A two-dimensional donor with Rashba coupling, in an in-plane Zeeman field

In effective atomic units, H = ½p² + 0.25(σ_xp_y − σ_yp_x) − 0.25σ_x − 1/r, with Pauli matrices σ. Enclose E, the lowest level with odd parity under x → −x combined with σ_x, in the 2D continuum.

Bounds are rounded outwards (lower ones down, upper ones up), and each ε up to which W ≥ 0 is proved is rounded down. Gaps and percentages come from the printed numbers.

Without the attraction, H₀ has the lowest band ½p² − √((0.25p_y − 0.25)² + (0.25p_x)²). At its minimum the spin lies along the field, and the energy is E₀ = −0.25²/2 − 0.25 = −9/32. Below, a label (m, spin) stands for its normalized projection on the mirror sector, so that m = 0 with ↑ has the spinor (|↑⟩ − |↓⟩)/√2.

Absorbing the coupling into a matrix gauge field costs at most (0.0625 + 0.0625)/2, so the diamagnetic inequality gives E ≥ −2 − 0.0625 − 0.25 = −2.3125. Giving 0.44p² to the attraction puts its lowest level in this sector, n = 1/2, at −2/0.88. Then the band of H₀ − 0.44p² starts at −0.25²/0.24 − 0.25 = −49/96. Together, E ≥ −2.784. From above, the trial function e^(−λr) with n, m, spin = 1/2, 0, ↑ has ⟨H⟩ = 0.5λ² − 2λ + 0.25, and λ = 2 gives E ≤ −1.75.

To prove E ≥ ε, show that H − ε has no negative eigenvalue. For a share t of the kinetic energy, write H − ε = [t(p² + λ²)/2 − 1/r] + W. The bracket is diagonal in the Sturmians, which are Coulomb functions with the common exponent λ and ⟨1/r⟩ = 1. Its entries are tλn − 1, with n = radial nodes + |m| + ½, so only the first few are negative. If W ≥ 0, then W ≥ WP(PWP)⁻¹PW for any projector P (Aronszajn), and with P on a few Sturmians that leaves a finite matrix. For one function φ, with w = ⟨s, Wφ⟩ on each Sturmian s, the determinant changes sign, so that one negative eigenvalue is lifted, if ⟨φ, Wφ⟩ + Σw²/(tλn − 1) < 0. Sturmians left out of a table have w = 0.

Take t = 0.73, λ = 2 and ε = −1.85. Then the band of H₀ − 0.365p² starts at −0.25²/0.54 − 0.25 = −79/216. That is at least ε + tλ²/2 = −0.39, so W ≥ 0. For the single Sturmian φ with n, m, spin = 1/2, 0, ↑,
  Wφ = [0.27/r − 0.15 + 0.25(σ_xp_y − σ_yp_x) − 0.25σ_x]φ.
The table has each operator's element between s and φ at λ = 1. By scaling, w is their sum with the weights −0.15/2 = −0.075, 0.25 and −0.25/2 = −0.125, plus 0.27 for s = φ.
s (n, m, spin) | overlap | σ_xp_y − σ_yp_x | σ_x | w | tλn − 1 | w²/(tλn − 1)
1/2, 0, ↑ | 1/2 | 0 | −1/2 | 0.29500 | −0.27 | −0.32231
3/2, 0, ↑ | −1/2 | 0 | 1/2 | −0.025000 | 1.19 | 5.25e-4
3/2, 1, ↓ | 0 | √2/2 | 0 | 0.17678 | 1.19 | 0.026261
The last column and ⟨φ, Wφ⟩ = 0.29500 add up to −5.2e-4 < 0. That lifts the bracket's only negative entry, so E ≥ −1.85.

A mixture φ = Σ c·s does better, at t = 0.72, λ = 2 and ε = −1.83. Then the band of H₀ − 0.36p² starts at −0.25²/0.56 − 0.25 = −81/224. That covers ε + tλ²/2 = −0.39. With ⟨X⟩ for ⟨s, Xφ⟩ at λ = 2,
  w = ⟨s, Wφ⟩ = 0.56·n·c − 0.17⟨1⟩ + 0.25⟨σ_xp_y − σ_yp_x⟩ − 0.25⟨σ_x⟩.
s (n, m, spin) | c | ⟨1⟩ | ⟨σ_xp_y − σ_yp_x⟩ | ⟨σ_x⟩ | w | tλn − 1 | w²/(tλn − 1)
1/2, 0, ↑ | 8 | 2.000 | −0.7071 | −2.000 | 2.223 | −0.28 | −17.65
3/2, 0, ↑ | 0 | −2.000 | 0 | 2.000 | −0.1600 | 1.16 | 0.022
3/2, 1, ↑ | 0 | 0 | 0 | −0.7500 | 0.1875 | 1.16 | 0.030
3/2, 1, ↓ | −1 | −0.7500 | 5.657 | 0 | 0.7018 | 1.16 | 0.4246
5/2, 0, ↑ | 0 | 0 | 0.7071 | 0 | 0.1768 | 2.6 | 0.012
5/2, 1, ↑ | 0 | 0 | 0 | 0.4330 | −0.1083 | 2.6 | 0.0045
5/2, 1, ↓ | 0 | 0.4330 | 0 | 0 | −0.07361 | 2.6 | 0.0021
Here Σ cw = 17.08 and the last column sums to −17.15. Their total is negative, so E ≥ −1.83.

Now P takes all Sturmians with n ≤ N. The upper bound is Rayleigh–Ritz's in the same shells, with its own λ, and both are checked in interval arithmetic.
N | functions | λ | t | lower | upper | gap/binding | seconds, given λ
1/2 | 1 | 1.9 | 0.79 | −1.847 | −1.750 | 0.063 | 0.009
3/2 | 4 | 1.9 | 0.78 | −1.81898 | −1.81842 | 3.6e-4 | 0.009
5/2 | 9 | 1.9 | 0.78 | −1.8188021 | −1.8187972 | 3.2e-6 | 0.009
9/2 | 25 | 1.9 | 0.78 | −1.81880094199 | −1.81880094180 | 1.2e-10 | 0.01
The binding energy obeys 1.53755094180 ≤ E₀ − E ≤ 1.53755094199, and relative gaps use its lower end. The earlier lower bounds fall short of the best upper one by 32% (diamagnetic inequality), 63% (shared kinetic energy), 2.0% (one-function projection) and 0.73% (mixture).

Perturbation theory from −2 adds 0.25 at first order, and −0.0625 (|m| = 1) at second order. Its total, −1.81250, is above the best upper bound by 0.41% of the binding energy.

At N = 3/2 and λ = 1.9, a small t leaves more Sturmians with tλn < 1, and a large t makes W ≥ 0 fail sooner:
t | 1/(tλ) | W ≥ 0 is proved up to ε = | lower
0.08 | 6.58 | −0.429 | none found
0.2 | 2.63 | −0.651 | none found
0.4 | 1.32 | −1.025 | −1.8202
0.78 | 0.675 | −1.800 | −1.81898
0.89 | 0.591 | −2.141 | −2.141

The best Ritz function's moments (uncertified), with the first trial's in brackets, are ⟨1/r⟩ ≈ 3.98 (4.00), ⟨r⟩ ≈ 0.504 (0.500), ⟨σ_xp_y − σ_yp_x⟩ ≈ −0.541 (0) and ⟨σ_x⟩ ≈ −0.964 (−1.00). The weights of abs(m) = 0 and 1 are 0.9713 and 0.0287.

Other levels, bounded the same way:
sector | level | lower | upper | level − E ≥ | ≤
even mirror parity | 1 | −2.3073 | −2.3072 | −0.4885 | −0.4883

The sector's lowest level of H + gσ_x is concave in g, and its slope is the mean ⟨σ_x⟩. So the chords between lower bounds at ±g and E ≤ −1.81880094180 enclose that mean.
g | lower at g | lower at −g | mean ≥ | ≤
0.07 | −1.88648093465 | −1.75151698612 | −0.9669 | −0.9611
0.007 | −1.82555276885 | −1.81205304610 | −0.96455 | −0.96398
0.0008 | −1.81957238227 | −1.81802955305 | −0.964301 | −0.964235